Building the Kantorovich potential of four electrons on 7 sites of a simple cubic lattice

A finite lattice model has four electrons, at most two per site. The sites are A (1,0,0), B (0,0,1), C (1,0,1), D (0,1,1), E (1,1,1), F (1,0,2), G (1,1,2). The Coulomb pair energy 60/r is rounded to w = 60, 42, 35, 30, 27 at squared distances r² = 1, 2, 3, 4, 5. A pair on one site has w = 120. The mean occupations are ρ = A 0.4, B 0.4, C 0.6, D 0.4, E 0.4, F 1, G 0.8. A plan is a mixture of configurations (lists of occupied sites) with these means, and V is the least mean repulsion of any plan. No quantum state with these occupations has less.

The pair energies are
    A   B   C   D   E   F   G
A 120  42  60  35  42  30  27
B     120  60  60  42  42  35
C         120  42  60  60  42
D             120  60  35  42
E                 120  42  60
F                     120  60
G                         120

Given any potential u on the sites, call a configuration's repulsion minus its sum of u its net energy. If c is the lowest of the 161 net energies, averaging gives V ≥ c + Σ u_i ρ_i. Start from u = 0. The lowest configuration is ADFG, so V ≥ c = 35 + 30 + 27 + 35 + 42 + 60 = 229.

If every lowest configuration has at most k electrons in a set S, but ρ(S) > k, raising u on S by δ gains δ(ρ(S) − k), until a fuller configuration ties. Each step scans many sets for an S with a large gain. It lists the configurations that are lowest, then one that ties with them soonest and its present net energy. A site written twice counts double, and is raised by 2δ.
1. S = BCDEFG has ρ = 3.6 but gets 3 from ADFG. BDFG has 4 there, at 274, so δ = 45. Now u = (0, 45, 45, 45, 45, 45, 45), c = 94, V ≥ 256.
2. S = CE has ρ = 1 but gets none from ADFG, BDFG. BCDG has 1 there, at 281 − 45 − 45 − 45 − 45 = 101, so δ = 7. Now u = (0, 45, 52, 45, 52, 45, 45), c = 94, V ≥ 263.
3. S = ACEFG has ρ = 3.2 but gets at most 3 from ADFG, BCDG, BDEF, BDFG, BEFG, CDFG. AEFG has 4 there, at 261 − 52 − 45 − 45 = 119, so δ = 25. Now u = (25, 45, 77, 45, 77, 70, 70), c = 19, V ≥ 268.
4. S = ABC has ρ = 1.4 but gets 1 from ADFG, AEFG, BEFG, CDFG. ABEF has 2 there, at 240 − 25 − 45 − 77 − 70 = 23, so δ = 4. Now u = (29, 49, 81, 45, 77, 70, 70), c = 15, V ≥ 269.6.
5. S = ABCG has ρ = 2.2 but gets 2 from ABEF, ADFG, AEFG, BEFG, CDFG. ABFG has 3 there, at 236 − 29 − 49 − 70 − 70 = 18, so δ = 3. Now u = (32, 52, 84, 45, 77, 70, 73), c = 9, V ≥ 270.2.
6. S = ABCCEFFG has ρ = 5.2 but gets at most 5 from ABEF, ABFG, ADFG, AEFG, BEFG, CDFG. ACFG has 6 there, at 279 − 32 − 84 − 70 − 73 = 20, so δ = 11. Now u = (43, 63, 106, 45, 88, 92, 84), c = −46, V ≥ 272.4.

The lowest configurations can now be mixed into ρ, and such a plan attains the bound:
probability | configuration | repulsion | sum of u
0.4 | CDFG | 42 + 60 + 42 + 35 + 42 + 60 = 281 | 327
0.2 | ABEF | 42 + 42 + 30 + 42 + 42 + 42 = 240 | 286
0.2 | ABFG | 42 + 30 + 27 + 42 + 35 + 60 = 236 | 282
0.2 | CEFG | 60 + 60 + 42 + 42 + 60 + 60 = 324 | 370
Hence V = 0.4·281 + 0.2·240 + 0.2·236 + 0.2·324 = 272.4, which is 200.48 below the mean field, ½Σ_ij w_ij ρ_i ρ_j = 472.88. Relative to that 200.48, the gap was 22% initially, 8.2% after step 1, 2.2% after step 3 and 1.1% after step 5.

Other starting points would have given:
trial potential | u, rounded | lowest | V ≥ | gap
the Hartree potential Σ_j w_ij ρ_j | 183, 212, 254, 204, 232, 264, 247 | CDFG | 258.4 | 7.0%
the Fermi–Amaldi potential, 3/4 of Σ_j w_ij ρ_j | 137, 159, 191, 153, 174, 198, 185 | CDFG | 263.8 | 4.3%
the potential of ρ less the one unit of charge nearest the site (its own first) | 99, 128, 158, 120, 148, 144, 139 | CDFG | 268 | 2.2%